The 6dπ level of FH⁹⁺ at R = 1.2 bohr

An electron in ℝ³ has H = −½Δ − 9/r_A − 1/r_B in atomic units, with A and B fixed 1.2 apart. In ξ = (r_A+r_B)/1.2 and η = (r_B−r_A)/1.2, 6dπ has axial angular momentum m = 1, 3 nodes in ξ and one node in η. We enclose the 6dπ eigenvalue E.

Bounds are rounded outwards (lower ones down, upper ones up). Gaps and percentages come from the printed numbers, unless stated otherwise.

At R = 0 the level is the 6d state of charge 10, at −25/18. 5pπ and 6dπ never cross, so at large R they end at −81/50 (n = 5 on A) and −9/8 (n = 6 on A), 6dπ with parabolic numbers n₁ = 3, n₂ = 1.

With E = −(25/18)p², 2r_Ar_B(H−E) splits into
X = −∂(ξ²−1)∂ + 1/(ξ²−1) + p²(ξ²−1) − 12ξ on ξ > 1 and Y = −∂(1−η²)∂ + 1/(1−η²) + p²(1−η²) − 9.6η on |η| < 1.
Let α be X's fourth eigenvalue, and β Y's second. Both grow with p, and they cancel at the p of 6dπ. So any p and λ with α ≥ λ ≥ −β prove E ≥ −(25/18)p², and the reverse inequalities prove the reverse.

For a lower bound take p = 1.1 and λ = −6, and put ν = 12/2p = 60/11 and x = 2.2(ξ−1). Expand in Laguerre functions, f = √x e^(−x/2) Σ cₖLₖ⁽¹⁾(x), whose squared norms go as the binomials C(k+1,1). X is the diagonal 4.4(k+1) − ν(ν−1) − 12, plus D†D with D = x d/dx + x/2 − 49/11, minus 1.1/(x+4.4). D†D is a sum of squares that link neighbouring k. The last term is −1/4 plus more squares, since f²x/(x+4.4) is the minimum of (f−d)² + xd²/4.4 over a second series d with coefficients dₖ. Dropping the squares that reach k ≥ 6 can only lower X + 6. It leaves a diagonal tail ≥ 0.252 and this form, exact in the proof and rounded here:
−26.15c₀² − 43.50c₁² − 52.04c₂² − 51.79c₃² − 42.74c₄² − 24.89c₅² + (3.955c₀ + 2c₁)² + 2(2.955c₁ + 3c₂)² + 3(1.955c₂ + 4c₃)² + 4(0.9545c₃ + 5c₄)² + 5(−0.04545c₄ + 6c₅)² + 0.25(c₀ − d₀)² + 0.5(c₁ − d₁)² + 0.75(c₂ − d₂)² + (c₃ − d₃)² + 1.25(c₄ − d₄)² + 1.5(c₅ − d₅)² + 0.1136(d₀ − d₁)² + 0.3409(d₁ − d₂)² + 0.6818(d₂ − d₃)² + 1.136(d₃ − d₄)² + 1.705(d₄ − d₅)².
Gaussian elimination, here and below on the exact form, gives the pivots 0.364 (d₀), −10.4 (c₀), 0.920 (d₁), −15.9 (c₁), 1.65 (d₂), −2.63 (c₂), 2.60 (d₃), 202 (c₃), 3.57 (d₄), 56.4 (c₄), 2.39 (d₅), 156 (c₅). Each negative one counts an eigenvalue under λ, and with 3 negative pivots, α ≥ −6.

On series Σ (2l+1)uₗPₗ⁽¹⁾(η) of associated Legendre functions, Y − 6 has the form Σ C(l+1,2)[(2l+1)(l²+l−15.6)uₗ² + 9.6(l+2)(uₗ−uₗ₊₁)² + 1.21(l+2)(l+3)(uₗ−uₗ₊₂)²/(2l+3)]. Dropping the squares that reach l ≥ 6 leaves a tail ≥ 26.4 and this symmetric 5×5 band matrix:
l | diagonal | to l+1 | to l+2 | pivot
1 | −9.096 | −28.8 | −2.904 | −9.10
2 | 10.37 | −115.2 | −10.37 | 102
3 | 279.1 | −288 | −24.2 | 169
4 | 1270 | −576 | – | 742
5 | 2976 | – | – | 2457
With one negative pivot, β ≥ 6 and E ≥ −(25/18)(1.1)² ≥ −1.69.

For an upper bound keep every square, but set the coefficients with k ≥ 6 or l ≥ 6 to zero, which can only raise α and β. At p = 0.99, λ = −6.65 and ν = 200/33, X + 6.65 gives
−32.31c₀² − 56.70c₁² − 73.17c₂² − 81.72c₃² − 82.35c₄² − 75.06c₅² + (4.561c₀ + 2c₁)² + 2(3.561c₁ + 3c₂)² + 3(2.561c₂ + 4c₃)² + 4(1.561c₃ + 5c₄)² + 5(0.5606c₄ + 6c₅)² + 6(−0.4394c₅)² + 0.25(c₀ − d₀)² + 0.5(c₁ − d₁)² + 0.75(c₂ − d₂)² + (c₃ − d₃)² + 1.25(c₄ − d₄)² + 1.5(c₅ − d₅)² + 0.1263(d₀ − d₁)² + 0.3788(d₁ − d₂)² + 0.7576(d₂ − d₃)² + 1.263(d₃ − d₄)² + 1.894(d₄ − d₅)² + 2.652d₅²,
with pivots 0.376 (d₀), −11.4 (c₀), 0.963 (d₁), −19.9 (c₁), 1.74 (d₂), −12.4 (c₂), 2.71 (d₃), 51.7 (c₃), 3.80 (d₄), 1.52 (c₄), 5.03 (d₅), −79.6 (c₅), so α < −6.65. Y − 6.65 gives Σ C(l+1,2)[(2l+1)(l²+l−16.25)uₗ² + 9.6(l+2)(uₗ−uₗ₊₁)² + 0.9801(l+2)(l+3)(uₗ−uₗ₊₂)²/(2l+3)]:
l | diagonal | to l+1 | to l+2 | pivot
1 | −11.60 | −28.8 | −2.352 | −11.6
2 | −1.349 | −115.2 | −8.401 | 70.2
3 | 246.7 | −288 | −19.60 | 76.7
4 | 1247 | −576 | – | 64.2
5 | 3936 | – | – | −2707
With 2 negative pivots, β < 6.65 and E < −1.36.

Keeping N Laguerre and L Legendre terms, and tuning p, gives these bounds on E. The spreads are the distances between the two bounds on α, and on β, at the true p.
N | L | α spread | β spread | lower | upper | gap/(−E) | time
0 | 0 | – | – | −3.64 | none | – | 6 ms
5 | 3 | 9 | 3 | −1.95 | −1.32 | 46% | 8 ms
6 | 5 | 7 | 0.04 | −1.65 | −1.36 | 21% | 9 ms
8 | 5 | 0.5 | 0.04 | −1.380 | −1.366 | 1.0% | 9 ms
10 | 5 | 4×10⁻⁷ | 0.04 | −1.3686 | −1.3660 | 0.19% | 10 ms
10 | 7 | 4×10⁻⁷ | 3×10⁻⁵ | −1.3661850 | −1.3661830 | 0.00015% | 9 ms
10 | 9 | 4×10⁻⁷ | 4×10⁻⁹ | −1.366183146 | −1.366183119 | 2.0×10⁻⁶% | 10 ms
The first row, with no squares, solves 16p + 6/p − 36/p² = 15.85. With long cuts but one whole group of squares omitted, the bound is −2.42 without D†D (77% too low), −2.09 without 9.6(1−η) (53% too low), −1.411 without p²(1−η²) (3.3% too low) and −1.3721 without the differences of the dₖ (0.43% too low).

Uncertified, the eigenfunctions of X and Y for 6dπ have ⟨ξ⟩ = 3.631, ⟨ξ²⟩ = 23.49, ⟨η⟩ = 0.117 and ⟨η²⟩ = 0.278. So ⟨1/r_A⟩ = (5/3)(3.631 + 0.117)/(23.49 − 0.278) = 0.269, ⟨1/r_B⟩ = (5/3)(3.631 − 0.117)/(23.49 − 0.278) = 0.252. Their unrounded values give ⟨−½Δ⟩ = 1.31 and, by the virial theorem, dE/dR = 0.049.

Changing the number of η nodes from 1, cuts that reach a gap of 0.01% before rounding give:
level | ξ, η nodes | p | N | L | E
5pπ | 3, 0 | 1.2 | 7 | 6 | [−1.8811, −1.8810]
6dπ | 3, 1 | 0.99 | 9 | 6 | [−1.3663, −1.3661]
7fπ | 3, 2 | 0.86 | 11 | 7 | [−1.0306, −1.0304]
8gπ | 3, 3 | 0.75 | 15 | 8 | [−0.78749, −0.78748]
9hπ | 3, 4 | 0.67 | 19 | 8 | [−0.61985, −0.61983]